Barta's rule for the Hubbard model on a tetrahedron

The bonds ⟨ij⟩ are 1–2, 1–3, 1–4, 2–3, 2–4, 3–4. N electrons hop with amplitude −t, and a doubly occupied site costs U. Does Barta's rule, that E₀ ≥ min Hψ/ψ for positive ψ, apply to the lowest level E₀ of the sector named? Enclose that level.
  (a) N = 2; t = −1; U = 6; Sᶻ = 0; even under the site swap (1 2)(3 4), even under the site swap (1 3)(2 4) and odd under ↑ ↔ ↓
  (b) N = 2; t = −1; U = 2; Sᶻ = 0; even under the site swap (1 2)(3 4), even under the site swap (1 3)(2 4) and odd under ↑ ↔ ↓
  (c) N = 2; t = −1; U = 4; Sᶻ = 0; even under the site swap (1 2)(3 4), even under the site swap (1 3)(2 4) and odd under ↑ ↔ ↓

Bounds are rounded outwards (lower ones down, upper ones up).

(a) Label an empty site 0 and a full one 2, and order the creation operators by site, ↑ before ↓. A symmetry relabels them, and reordering gives a sign. The amplitudes (with their weights) are ψ₁ on 2000 (4), ψ₂ on ↑↓00 (4), ψ₃ on ↑0↓0 (4), ψ₄ on ↑00↓ (4). The weight w counts the configurations that share an amplitude, up to a sign. H is symmetric for the squared norm Σ wψ², and ⟨H⟩ = Σ wψ(Hψ)/Σ wψ². Now
  (Hψ)₁ = 6ψ₁ + 2ψ₂ + 2ψ₃ + 2ψ₄
  (Hψ)₂ = 2ψ₁ + 2ψ₃ + 2ψ₄
  (Hψ)₃ = 2ψ₁ + 2ψ₂ + 2ψ₄
  (Hψ)₄ = 2ψ₁ + 2ψ₂ + 2ψ₃
The rule needs every off-diagonal element of H to be negative or zero. Around ψ₂ → ψ₁ → ψ₃ → ψ₂ the elements are 2, 2, 2. An odd number are positive, and changing the signs of amplitudes keeps the elements' product. So they cannot all be made negative, and the rule does not apply.

For an upper bound, ψ = (0, 0, −1, 1) has Hψ = (0, 0, 2, −2) and ⟨H⟩ = (−8 − 8)/(4 + 4) = −2. Yet (2, 1, 1, 1) goes to (18, 8, 8, 8), from which the rule would give the false E₀ ≥ 8.

Making every off-diagonal element negative can only lower E₀, as replacing ψ by |ψ| shows, and then the rule holds. That matrix maps (6, 11, 11, 11) to (−30, −56, −56, −56), so E₀ ≥ −56/11 ≥ −5.0910. Completing squares keeps the signs:
  ⟨ψ|H + 2|ψ⟩ = 8(ψ₁ + ψ₂ + ψ₃ + ψ₄)² + 24ψ₁² ≥ 0,
so E₀ ≥ −2. The bounds meet, so E₀ = −2.

(b) Now
  (Hψ)₁ = 2ψ₁ + 2ψ₂ + 2ψ₃ + 2ψ₄
  (Hψ)₂ = 2ψ₁ + 2ψ₃ + 2ψ₄
  (Hψ)₃ = 2ψ₁ + 2ψ₂ + 2ψ₄
  (Hψ)₄ = 2ψ₁ + 2ψ₂ + 2ψ₃
Around ψ₂ → ψ₁ → ψ₃ → ψ₂ the elements are 2, 2, 2, so again the rule does not apply.

For an upper bound, ψ = (0, 0, −1, 1) has Hψ = (0, 0, 2, −2) and ⟨H⟩ = (−8 − 8)/(4 + 4) = −2. Yet (1, 1, 1, 1) goes to (8, 6, 6, 6), from which the rule would give the false E₀ ≥ 6.

With its off-diagonal elements made negative, H maps (4, 5, 5, 5) to (−22, −28, −28, −28), so E₀ ≥ −28/5 = −5.6. Better,
  ⟨ψ|H + 2|ψ⟩ = 8(ψ₁ + ψ₂ + ψ₃ + ψ₄)² + 8ψ₁² ≥ 0,
so E₀ ≥ −2. The bounds meet, so E₀ = −2.

(c) Now
  (Hψ)₁ = 4ψ₁ + 2ψ₂ + 2ψ₃ + 2ψ₄
  (Hψ)₂ = 2ψ₁ + 2ψ₃ + 2ψ₄
  (Hψ)₃ = 2ψ₁ + 2ψ₂ + 2ψ₄
  (Hψ)₄ = 2ψ₁ + 2ψ₂ + 2ψ₃
Around ψ₂ → ψ₁ → ψ₃ → ψ₂ the elements are 2, 2, 2, so again the rule does not apply.

For an upper bound, ψ = (0, 0, −1, 1) has Hψ = (0, 0, 2, −2) and ⟨H⟩ = (−8 − 8)/(4 + 4) = −2. Yet (2, 1, 1, 1) goes to (14, 8, 8, 8), from which the rule would give the false E₀ ≥ 7.

With its off-diagonal elements made negative, H maps (2, 3, 3, 3) to (−10, −16, −16, −16), so E₀ ≥ −16/3 ≥ −5.3334. Better,
  ⟨ψ|H + 2|ψ⟩ = 8(ψ₁ + ψ₂ + ψ₃ + ψ₄)² + 16ψ₁² ≥ 0,
so E₀ ≥ −2. The bounds meet, so E₀ = −2.